Building a superpotential for the Cornell potential for charmonium, one function at a time

In the continuum in three dimensions, H = −0.625∇² + V(r), in GeV and GeV⁻¹, for two quarks of mass 1.6, with V(r) = −0.6/r + 0.15r. Bound the lowest level E with ℓ = 0 and with ℓ = 1 by factorizing H. Errors are relative to the kinetic energy.

Bounds are rounded outwards (lower ones down, upper ones up). Errors come from the printed numbers, unless stated otherwise.

For ℓ = 0 and any φ(r), let A = d/dr − 1/r + φ. On reduced radial functions H = 0.625A†A + L, where L = V + 0.625(φ′ + 2φ/r − φ²), so E ≥ inf L (Barta), as A†A ≥ 0. If the solution of Au = 0 has a finite norm and energy, it gives the upper bound ⟨L⟩. Maximizing inf L is a convex problem. Of 32 candidate terms, each step adds the one that does best and can be rounded and proved in interval arithmetic, with near ties going to the shorter formula. A few of the others, picked by rank, are compared with it, using unrounded and uncertified optima. The tables give each step's bounds, L at a few radii, and the time to round and prove the lower bound. Errors are measured from the middle of the node count's interval.

1. Alone, √(2 + r) leaves an error of 6.4%. Using a constant instead would make it 3.8 times as large, and using 1/(5 + r) instead would make it 6.9 times as large. With φ = 0.39√(2 + r), L = −0.6/r − 0.190125 + 0.0549375r + 0.4875√(2 + r)/r + 0.121875/√(2 + r) ≥ 0.165, tightest at r ≈ 1.6. Here u = r exp(−0.26(2 + r)^(3/2)).
2. Adding r/√(25 + r²) removes 95% of the error. That gain would be 97% as large with e^(−0.2r), 81% with r e^(−0.04r²) and under 1% with 1/r. With φ = 0.34√(2 + r) + 0.2692r/√(25 + r²), L = −0.6/r − 0.1445 + 0.07775r + 0.425√(2 + r)/r − 0.11441r√(2 + r)/√(25 + r²) + 0.10625/√(2 + r) + 0.50475/√(25 + r²) − 0.0452929r²/(25 + r²) − 0.16825r²/(25 + r²)^(3/2) ≥ 0.1871, tightest at r ≈ 0.44 and 2.3. Here u = r exp(−17(2 + r)^(3/2)/75 − 0.2692√(25 + r²)).
3. Adding r e^(−0.04r²) removes 68% of the error. That gain would be 74% as large with r/(25 + r²), 3.6% with 1/(2 + r) and under 1% with 1/r. With φ = 0.3416√(2 + r) + 0.34r/√(25 + r²) − 0.01626r e^(−0.04r²), φ′ = 0.1708/√(2 + r) + 8.5/(25 + r²)^(3/2) + 0.0006504(2r² − 25)e^(−0.04r²) and L ≥ 0.18792, tightest at r ≈ 0.93 and 2.9.
4. Adding 1/(5 + r) removes 95% of the error. That gain would be 99.5% as large with e^(−0.2r). With φ = 0.375√(2 + r) + 0.2575r/√(25 + r²) − 0.016475r e^(−0.04r²) − 0.25165/(5 + r), φ′ = 0.1875/√(2 + r) + 6.4375/(25 + r²)^(3/2) + 0.000659(2r² − 25)e^(−0.04r²) + 0.25165/(5 + r)² and L ≥ 0.188282, tightest at r ≈ 0.99 and 2.4.
5. Adding r/(0.25 + r²) removes 50% of the error. That gain would be 85% as large with 1/√r. With φ = 0.3761√(2 + r) + 0.25467r/√(25 + r²) − 0.016483r e^(−0.04r²) − 0.25942/(5 + r) − 0.000099r/(0.25 + r²), φ′ = 0.18805/√(2 + r) + 6.36675/(25 + r²)^(3/2) + 0.00065932(2r² − 25)e^(−0.04r²) + 0.25942/(5 + r)² + 0.000396(1 + 2r)(2r − 1)/(1 + 4r²)² and L ≥ 0.1882916, tightest at r ≈ 0.38, 0.79, 2.1 and 4.4.

A validated node count gives 0.188301239 < E < 0.188301240, with a kinetic energy near 0.364.
step | lower | error | upper | error | L(0.2) | L(0.91) | L(1.7) | L(2.8) | L(5) | time
1 | 0.165 | 6.4% | 0.18893 | 0.17% | 0.518 | 0.186 | 0.165 | 0.186 | 0.269 | 10 ms
2 | 0.1871 | 0.33% | 0.188320 | 0.0052% | 0.1885 | 0.1878 | 0.1876 | 0.1877 | 0.2121 | 40 ms
3 | 0.18792 | 0.10% | 0.18830176 | 0.00014% | 0.1985 | 0.18794 | 0.18817 | 0.18793 | 0.19165 | 70 ms
4 | 0.188282 | 0.0053% | 0.188301253 | 3.7×10⁻⁶% | 0.188678 | 0.188283 | 0.188292 | 0.188287 | 0.188450 | 0.2 s
5 | 0.1882916 | 0.0026% | 0.188301251 | 3.2×10⁻⁶% | 0.1883207 | 0.1882925 | 0.1882955 | 0.1883074 | 0.1883950 | 0.3 s

Refitting without one term multiplies the final unrounded error by 260 (√(2 + r)), 170 (r/√(25 + r²)), 110 (r e^(−0.04r²)), 21 (1/(5 + r)) and 1.9 (r/(0.25 + r²)). At step 3 the dual optimum (uncertified), the lowest-energy distribution that these terms can't rule out, puts probabilities 0.55 and 0.45 at r ≈ 0.925 and 2.93. Its ⟨r⟩ ≈ 1.83 and ⟨V⟩ ≈ −0.175 compare with the true 1.84 and −0.176.

For ℓ = 1, L = V + 0.625(φ′ + 4φ/r − φ²).

1. Alone, √(1 + r) leaves an error of 7.0%. Using a constant instead would make it 3.4 times as large, and using 1/(10 + r) instead would make it 4.8 times as large. With φ = 0.36√(1 + r), L = −0.6/r − 0.081 + 0.069r + 0.9√(1 + r)/r + 0.1125/√(1 + r) ≥ 0.582, tightest at r ≈ 2.9. Here u = r² exp(−0.24(1 + r)^(3/2)).
2. Adding r/√(100 + r²) removes 97% of the error. That gain would be 92% as large with r/(100 + r²). With φ = 0.254√(1 + r) + 0.734r/√(100 + r²), L = −0.6/r − 0.0403225 + 0.1096775r + 0.635√(1 + r)/r + 0.079375/√(1 + r) − 0.233045r√(1 + r)/√(100 + r²) + 2.29375/√(100 + r²) − 0.3367225r²/(100 + r²) − 0.45875r²/(100 + r²)^(3/2) ≥ 0.60577, tightest at r ≈ 2.2 and 4.7. Here u = r² exp(−127(1 + r)^(3/2)/750 − 0.734√(100 + r²)).
3. Adding e^(−0.1r) removes 54% of the error. That gain would be 98% as large with 1/(10 + r). With φ = 0.315√(1 + r) + 0.5006r/√(100 + r²) − 0.075e^(−0.1r), φ′ = 0.1575/√(1 + r) + 50.06/(100 + r²)^(3/2) + 0.0075e^(−0.1r) and L ≥ 0.60614, tightest at r ≈ 2.1 and 4.4.

A validated node count gives 0.60645633 < E < 0.60645634, with a kinetic energy near 0.349.
step | lower | error | upper | error | L(0.9) | L(2) | L(3.1) | L(4.4) | L(7) | time
1 | 0.582 | 7.0% | 0.6078 | 0.39% | 0.774 | 0.601 | 0.583 | 0.610 | 0.720 | 10 ms
2 | 0.60577 | 0.20% | 0.6064593 | 0.00085% | 0.6184 | 0.60586 | 0.60610 | 0.60584 | 0.61317 | 50 ms
3 | 0.60614 | 0.091% | 0.6064575 | 0.00033% | 0.60996 | 0.60616 | 0.60630 | 0.60617 | 0.61267 | 0.1 s

At step 2 the dual optimum (uncertified), the lowest-energy distribution that these terms can't rule out, puts probabilities 0.616 and 0.384 at r ≈ 2.18 and 4.76. Its ⟨r⟩ ≈ 3.17 and ⟨V⟩ ≈ 0.258 compare with the true 3.18 and 0.258.

These factorizations alone put the excitation energy between 0.41783 and 0.41817.